Torsional levels of 1-fluoro-2-methylpropane

Let φ be the H–C–C–F dihedral angle of 1-fluoro-2-methylpropane (SMILES CC(C)CF). In cm⁻¹, on 2π-periodic functions,

H = −(d/dφ)F(d/dφ) + V, F = 1.21 + 0.03 cos φ − 0.08 cos 2φ,
V = 868 − 137 cos φ − 74 cos 2φ + 846 cos 3φ − 23 cos 4φ.

V was fitted to MP2/def2-TZVP energies along a relaxed scan (rms error 2 cm⁻¹), and F to the inverse reduced moment of inertia; the rounded numbers define H. Let E₀ < E₁ < … be the levels whose states are even in φ. Bound the ground level E₀ and the spacings above it, and find what they prove about the shape of 1-fluoro-2-methylpropane. All claims are about this model, not about experiment.

Bounds, including derived ones, the tabulated min U and any figure marked "at least" or "at most", are rounded outwards (lower ones down, upper ones up). Percentages come from the printed numbers.

Between 0° and 180°, V peaks at 0° (1480.0) and 121° (1831.3). The well at 59° has V = 0.098 and V″ = 7319.01, so its harmonic quantum is √(2·1.26239·7319.01) = 135.937 and its harmonic ground level 68.067. The well at 180° has V = 62.000 and V″ = 8141.00, so its harmonic quantum is √(2·1.10000·8141.00) = 133.829 and its harmonic ground level 128.915.

For any S(φ), Barta's inequality with exp S gives E₀ ≥ min U, where U = V − (FS′)′ − FS′². A cosine series S makes U a polynomial in cos φ, whose minimum is checked by Sturm's theorem.

S = 12.5 cos φ − 6 cos 2φ gives U ≈ 685.5 + 56.6 cos φ + 1.0 cos 2φ + 658.7 cos 3φ + 60.7 cos 4φ + 7.1 cos 5φ − 2.9 cos 6φ, with the minima 22.1 at 58° and 21.9 at 180°.

S = −0.272 cos φ + 0.895 cos 2φ − 6.05 cos 3φ gives a U with the minima 65.77 at 54°, 65.77 at 65° and 126 at 180°.

S = 7.725 cos φ − 4.151 cos 2φ − 4.035 cos 3φ − 0.5225 cos 4φ gives a U with the minima 65.98 at 53°, 65.98 at 65° and 65.99 at 180°.

cosines in S | best min U found | distance to the upper bound 67.292398, relative to the zero-point energy 67.2 | time
1 | 0.0 | 100% | 70 ms
2 | 21.8 | 68% | 100 ms
3 | 65.7 | 2.4% | 100 ms
4 | 65.9 | 2.1% | 200 ms
6 | 67.221 | 0.11% | 400 ms
8 | 67.281 | 0.017% | 600 ms
12 | 67.29199 | 0.00061% | 1.1 s

Excited levels need another argument. Keep cos mφ for m ≤ M. Within the omitted waves H ≥ 1.1m², and only the first 4 of them couple back, so a finite matrix bounds every level from below. That floor passes E₁ only from m ≈ √(128.4/1.1) = 10.8. The upper ends are Ritz values, and the results after this table use M = 42. Rows that would repeat the one above are left out.

M | E₀ | E₁ | time
6 | [−187, 136] | [−152, 233] | 7 ms
12 | [−57, 75] | [−20, 139] | 10 ms
18 | [65.4, 67.6] | [121.6, 129.0] | 20 ms
24 | [67.285, 67.297] | [128.376, 128.412] | 20 ms
30 | [67.292382, 67.292413] | [128.39969, 128.39987] | 30 ms
36 | [67.292397, 67.292398] | [128.399786, 128.399787] | 30 ms

In this table Barta's bound with 4 cosines is passed at M = 24. The lowest harmonic level, 68.067, is too high by at least 0.77.

With E₁ in [128.399786, 128.399787], the spacing E₁ − E₀ is 61.107 to 61.108. The same truncation works in the other sector, where the bounds are subtracted before rounding. Among sin mφ, the lowest level is at most 3×10⁻⁹ above E₀. E₀ is about 1412.7 below the lowest peak, at 0°.

Which levels belong to the well at 180°? A Ritz vector's residual, over the certified distance to the neighbouring levels, bounds the error in any probability (Davis–Kahan), here by 2×10⁻⁵. The weights from 121° to 180°, with its symmetric images, are:

level | energy | weight
E₀ | [67.292397, 67.292398] | ≤ 0.001
E₁ | [128.399786, 128.399787] | ≥ 0.999

So E₁ is the first of these levels to lie mostly in that range, and it is below the well's rim, 1831.3. That conformer of 1-fluoro-2-methylpropane is 61.107 to 61.108 cm⁻¹ above the ground level. Against the well at 59°, the minima alone would say 61.90, and the harmonic levels 60.85.

Gaps and ratios use the printed bounds unless stated. Intermediate decimals and uncertified values are each rounded from full precision, but the harmonic levels and the differences between wells use the printed ones.